Kerr modes with frequency doubling on two triangles that share a side

The a are boson annihilation operators, with no limit on the numbers n = a†a. Enclose the lowest eigenvalue E₀ of
  (a) H = −4a₁†a₁ − 4a₂†a₂ − 4a₃†a₃ − 4a₄†a₄ + a₁†²a₁² + 3a₂†²a₂² + 3a₃†²a₃² + a₄†²a₄² − (12a₁ + 2a₂ + 2a₃ + 12a₄ + a₂†²a₁ + a₃†²a₁ + 3a₃†²a₂ + a₄†²a₂ + a₄†²a₃ + h.c.)
  (b) H = 2a₁†a₁ − 4a₂†a₂ − 4a₃†a₃ + 2a₄†a₄ + 3a₁†²a₁² + 3a₂†²a₂² + 3a₃†²a₃² + 3a₄†²a₄² − (8a₂ + 8a₃ + 3a₂†²a₁ + 3a₃†²a₁ + 6a₃†²a₂ + 3a₄†²a₂ + 3a₄†²a₃ + h.c.)
  (c) H = −2a₁†a₁ − 2a₂†a₂ − 2a₄†a₄ + 3a₁†²a₁² + 2a₂†²a₂² + 3a₃†²a₃² + 3a₄†²a₄² − (2a₁ + 12a₂ + 12a₃ + 2a₄ + 4a₂†²a₁ + 4a₃†²a₁ + 4a₃†²a₂ + 4a₄†²a₂ + 4a₄†²a₃ + h.c.)
  (d) H = 4a₁†a₁ + 4a₂†a₂ + 4a₃†a₃ + 4a₄†a₄ + a₁†²a₁² + 3a₂†²a₂² + 3a₃†²a₃² + a₄†²a₄² − (12a₁ + 8a₂ + 8a₃ + 6a₄ + 4a₂†²a₁ + 4a₃†²a₁ + 4a₃†²a₂ + 2a₄†²a₂ + 2a₄†²a₃ + h.c.)

Bounds are rounded outwards (lower ones down, upper ones up). Percentages come from the rounded numbers as printed.

(a) With |A|² = A†A, put each term that changes the n's into a square:
  (1/6)|3a₁ − 2a₂²|² = (3/2)a₁†a₁ + (2/3)a₂†²a₂² − (a₂†²a₁ + h.c.)
  (1/2)|2a₁ − a₃²|² = 2a₁†a₁ + (1/2)a₃†²a₃² − (a₃†²a₁ + h.c.)
  (3/2)|2a₂ − a₃²|² = 6a₂†a₂ + (3/2)a₃†²a₃² − (3a₃†²a₂ + h.c.)
  (1/4)|4a₂ − a₄²|² = 4a₂†a₂ + (1/4)a₄†²a₄² − (a₄†²a₂ + h.c.)
  (1/4)|4a₃ − a₄²|² = 4a₃†a₃ + (1/4)a₄†²a₄² − (a₄†²a₃ + h.c.)
  (6/5)|−5 + 2a₁|² = 30 + (24/5)a₁†a₁ − (12a₁ + h.c.)
  |−2 + a₂|² = 4 + a₂†a₂ − (2a₂ + h.c.)
  |−2 + a₃|² = 4 + a₃†a₃ − (2a₃ + h.c.)
  4|−3 + a₄|² = 36 + 4a₄†a₄ − (12a₄ + h.c.)
Since a†²a² = n(n − 1), what is left is −74 and a function of each whole number n:
  n₁(n₁ − 1) − (123/10)n₁ ≥ −441/10, at n₁ = 7
  (7/3)n₂(n₂ − 1) − 15n₂ ≥ −32, at n₂ = 4
  n₃(n₃ − 1) − 9n₃ ≥ −25, at n₃ = 5
  (1/2)n₄(n₄ − 1) − 8n₄ ≥ −36, at n₄ = 8
The squares are nonnegative, so adding all this gives E₀ ≥ −2111/10 = −211.1.

For an upper bound, take coherent states with α = (2.5, 2, 2, 3), which replace each a and a† by its α. Then ⟨H⟩ = −4·6.25 − 4·4 − 4·4 − 4·9 + 39.0625 + 3·16 + 3·16 + 81 − 24·2.5 − 4·2 − 4·2 − 24·3 − 2·10 − 2·10 − 6·8 − 2·18 − 2·18 = −184.9375.

Hence −211.1 ≤ E₀ ≤ −184.9375, a gap of 14% of the trial energy's depth below the vacuum (at 0).

(b) Take
  |3a₁ − a₂²|² = 9a₁†a₁ + a₂†²a₂² − (3a₂†²a₁ + h.c.)
  (1/2)|6a₁ − a₃²|² = 18a₁†a₁ + (1/2)a₃†²a₃² − (3a₃†²a₁ + h.c.)
  2|3a₂ − a₃²|² = 18a₂†a₂ + 2a₃†²a₃² − (6a₃†²a₂ + h.c.)
  (3/2)|2a₂ − a₄²|² = 6a₂†a₂ + (3/2)a₄†²a₄² − (3a₄†²a₂ + h.c.)
  (3/2)|2a₃ − a₄²|² = 6a₃†a₃ + (3/2)a₄†²a₄² − (3a₄†²a₃ + h.c.)
  (8/3)|−3 + a₂|² = 24 + (8/3)a₂†a₂ − (8a₂ + h.c.)
  2|−4 + a₃|² = 32 + 2a₃†a₃ − (8a₃ + h.c.)
What is left is −56 and
  3n₁(n₁ − 1) − 25n₁ ≥ −65, at n₁ = 5
  2n₂(n₂ − 1) − (92/3)n₂ ≥ −400/3, at n₂ = 8
  (1/2)n₃(n₃ − 1) − 12n₃ ≥ −78, at n₃ = 12
  2n₄ ≥ 0, at n₄ = 0
So E₀ ≥ −997/3 ≥ −332.3334.

For an upper bound, take coherent states with α = (2, 2.8, 3, 2.4). Then ⟨H⟩ = 2·4 − 4·7.84 − 4·9 + 2·5.76 + 3·16 + 3·61.4656 + 3·81 + 3·33.1776 − 16·2.8 − 16·3 − 6·15.68 − 6·18 − 12·25.2 − 6·16.128 − 6·17.28 = −270.6384.

Hence −332.3334 ≤ E₀ ≤ −270.6384, a gap of 23% of the trial energy's depth below the vacuum (at 0).

(c) Take
  |4a₁ − a₂²|² = 16a₁†a₁ + a₂†²a₂² − (4a₂†²a₁ + h.c.)
  |4a₁ − a₃²|² = 16a₁†a₁ + a₃†²a₃² − (4a₃†²a₁ + h.c.)
  (4/3)|3a₂ − a₃²|² = 12a₂†a₂ + (4/3)a₃†²a₃² − (4a₃†²a₂ + h.c.)
  (4/3)|3a₂ − a₄²|² = 12a₂†a₂ + (4/3)a₄†²a₄² − (4a₄†²a₂ + h.c.)
  (4/3)|3a₃ − a₄²|² = 12a₃†a₃ + (4/3)a₄†²a₄² − (4a₄†²a₃ + h.c.)
  |−2 + a₁|² = 4 + a₁†a₁ − (2a₁ + h.c.)
  3|−4 + a₂|² = 48 + 3a₂†a₂ − (12a₂ + h.c.)
  4|−3 + a₃|² = 36 + 4a₃†a₃ − (12a₃ + h.c.)
  |−2 + a₄|² = 4 + a₄†a₄ − (2a₄ + h.c.)
What is left is −92 and
  3n₁(n₁ − 1) − 35n₁ ≥ −120, at n₁ = 6
  n₂(n₂ − 1) − 29n₂ ≥ −225, at n₂ = 15
  (2/3)n₃(n₃ − 1) − 16n₃ ≥ −104, at n₃ = 12
  (1/3)n₄(n₄ − 1) − 3n₄ ≥ −25/3, at n₄ = 5
So E₀ ≥ −1648/3 ≥ −549.3334.

For an upper bound, take coherent states with α = (2.6, 3.4, 3.2, 3). Then ⟨H⟩ = −2·6.76 − 2·11.56 − 2·9 + 3·45.6976 + 2·133.6336 + 3·104.8576 + 3·81 − 4·2.6 − 24·3.4 − 24·3.2 − 4·3 − 8·30.056 − 8·26.624 − 8·34.816 − 8·30.6 − 8·28.8 = −480.6752.

Hence −549.3334 ≤ E₀ ≤ −480.6752, a gap of 14% of the trial energy's depth below the vacuum (at 0).

(d) Take
  2|2a₁ − a₂²|² = 8a₁†a₁ + 2a₂†²a₂² − (4a₂†²a₁ + h.c.)
  (4/3)|3a₁ − a₃²|² = 12a₁†a₁ + (4/3)a₃†²a₃² − (4a₃†²a₁ + h.c.)
  (4/3)|3a₂ − a₃²|² = 12a₂†a₂ + (4/3)a₃†²a₃² − (4a₃†²a₂ + h.c.)
  (1/2)|4a₂ − a₄²|² = 8a₂†a₂ + (1/2)a₄†²a₄² − (2a₄†²a₂ + h.c.)
  (1/2)|4a₃ − a₄²|² = 8a₃†a₃ + (1/2)a₄†²a₄² − (2a₄†²a₃ + h.c.)
  4|−3 + a₁|² = 36 + 4a₁†a₁ − (12a₁ + h.c.)
  (8/3)|−3 + a₂|² = 24 + (8/3)a₂†a₂ − (8a₂ + h.c.)
  (8/3)|−3 + a₃|² = 24 + (8/3)a₃†a₃ − (8a₃ + h.c.)
  |−3 + 2a₄|² = 9 + 4a₄†a₄ − (6a₄ + h.c.)
What is left is −93 and
  n₁(n₁ − 1) − 20n₁ ≥ −110, at n₁ = 10
  n₂(n₂ − 1) − (56/3)n₂ ≥ −290/3, at n₂ = 10
  (1/3)n₃(n₃ − 1) − (20/3)n₃ ≥ −110/3, at n₃ = 10
  nothing on site 4
So E₀ ≥ −1009/3 ≥ −336.3334.

For an upper bound, take coherent states with α = (3.2, 2.8, 3, 3.2). Then ⟨H⟩ = 4·10.24 + 4·7.84 + 4·9 + 4·10.24 + 104.8576 + 3·61.4656 + 3·81 + 104.8576 − 24·3.2 − 16·2.8 − 16·3 − 12·3.2 − 8·25.088 − 8·28.8 − 8·25.2 − 4·28.672 − 4·30.72 = −291.88.

Hence −336.3334 ≤ E₀ ≤ −291.88, a gap of 15% of the trial energy's depth below the vacuum (at 0).